Four electrons on a sphere around a monopole

Four electrons move on a continuous sphere of radius R = 0.2 bohr, pierced evenly by four flux quanta (all Landau levels, no Zeeman term). In units of R and ħ²/mR², and with kinetic momenta π, H = Σ½πᵢ² + ΣV over six pairs, with V = 0.2/r along the chord r. E is the lowest level with S = 2, L = 2.

Bounds are rounded outwards (lower ones down, upper ones up). Gaps come from the printed numbers.

Shells l = 2, 3, 4, 5, … have energies 1, 4, 8, 13, … This symmetry first occurs in the configuration (2)⁴, and has 1, 2, 5, 1, 4, 8, 2, … multiplets at kinetic energies 4, 7, 10, 11, 13, 14, 16, … So r ≤ 2 gives E ≥ 4 + 6 × 0.1 = 4.6.

In Legendre polynomials 1/r = ΣPₖ and r = 4/3 − (4/5)P₁ − (4/21)P₂ − (4/45)P₃ − (4/77)P₄ − … By exchange symmetry and angular momentum J, that state and the first of some other symmetries have these numbers of pairs.
pair | J | ⟨1/r⟩ = ⟨P₀⟩ + ⟨P₁⟩ + … | ⟨r⟩ | S = 2, L = 2 | S = 1, L = 2 | S = 0, L = 3 | S = 1, L = 4
(2)², antisymmetric | 1 | 1 − 5/9 + 1/7 + 0 − 1/189 = 110/189 | 520/297 | 9/5 | 9/5 | 3/2 | 11/10
(2)², antisymmetric | 3 | 1 + 0 − 8/49 − 5/196 − 1/1764 = 715/882 | 2210/1617 | 21/5 | 11/5 | 3/2 | 29/10
(2)², symmetric | 2 | 1 − 1/3 − 3/49 + 2/49 + 1/441 = 286/441 | 2600/1617 | 0 | 8/7 | 3/2 | 9/14
(2)², symmetric | 4 | 1 + 4/9 + 4/49 + 1/196 + 1/15876 ≈ 1.5312 | 0.96177 | 0 | 6/7 | 3/2 | 19/14
For S = 2, L = 2, first order is 4 + 0.2 × (1.0476 + 3.4048), so E ≤ 4.891. Bazley's V ≥ Π(ΠV⁻¹Π)⁻¹Π, with Π projecting on this configuration, puts 1/⟨r⟩ for ⟨1/r⟩, giving 4 + 0.2 × (1.0281 + 3.0730) ≈ 4.820. The untouched levels start at 7, so E ≥ 4.820.

Projecting V + c on all products under a kinetic cut leaves the others above cut − 6c. For example 1/(V + 4.3) ≈ 0.223 − 0.00868P₁ − 0.00784P₂ − 0.00717P₃ − … Against Rayleigh–Ritz there, relative to the Coulomb shift 0.888:
cut | multiplets | c | lower | upper | gap | time
10 | 3 | 0.8 | 4.8797 | 4.8896 | 1.1% | 30 ms
14 | 13 | 1.5 | 4.8853 | 4.8888 | 0.39% | 90 ms
19 | 38 | 2.3 | 4.8871 | 4.8885 | 0.16% | 0.20 s
24 | 77 | 3.1 | 4.88768 | 4.88842 | 0.083% | 0.66 s
31 | 165 | 4.3 | 4.88794 | 4.88839 | 0.051% | 2.6 s
At the last cut c = 0 would give 4.88496. Altogether 4.88794 ≤ E ≤ 4.88839. In the trial state's main configurations, the projected (and trial) state has weight 1.000 (1.000) in (2)⁴, and its pairs average P₁ ≈ −0.171 (−0.171), P₂ ≈ −0.072 (−0.072) and P₃ ≈ −0.017 (−0.017).

The same method encloses those other symmetries' lowest levels.
symmetry | first in | first order | lowest level | against E
S = 1, L = 2 | (2)⁴ | 4 + 0.2 × (1.0476 + 1.7834 + 0.7412 + 1.3125) ≈ 4.977 | [4.953, 4.968] | 0.06461 to 0.08006 above
S = 0, L = 3 | (2)⁴ | 4 + 0.2 × (0.8730 + 1.2160 + 0.9728 + 2.2968) ≈ 5.072 | [5.034, 5.058] | 0.14561 to 0.17006 above
S = 1, L = 4 | (2)⁴ | 4 + 0.2 × (0.6402 + 2.3509 + 0.4169 + 2.0781) ≈ 5.097 | [5.061, 5.083] | 0.17261 to 0.19506 above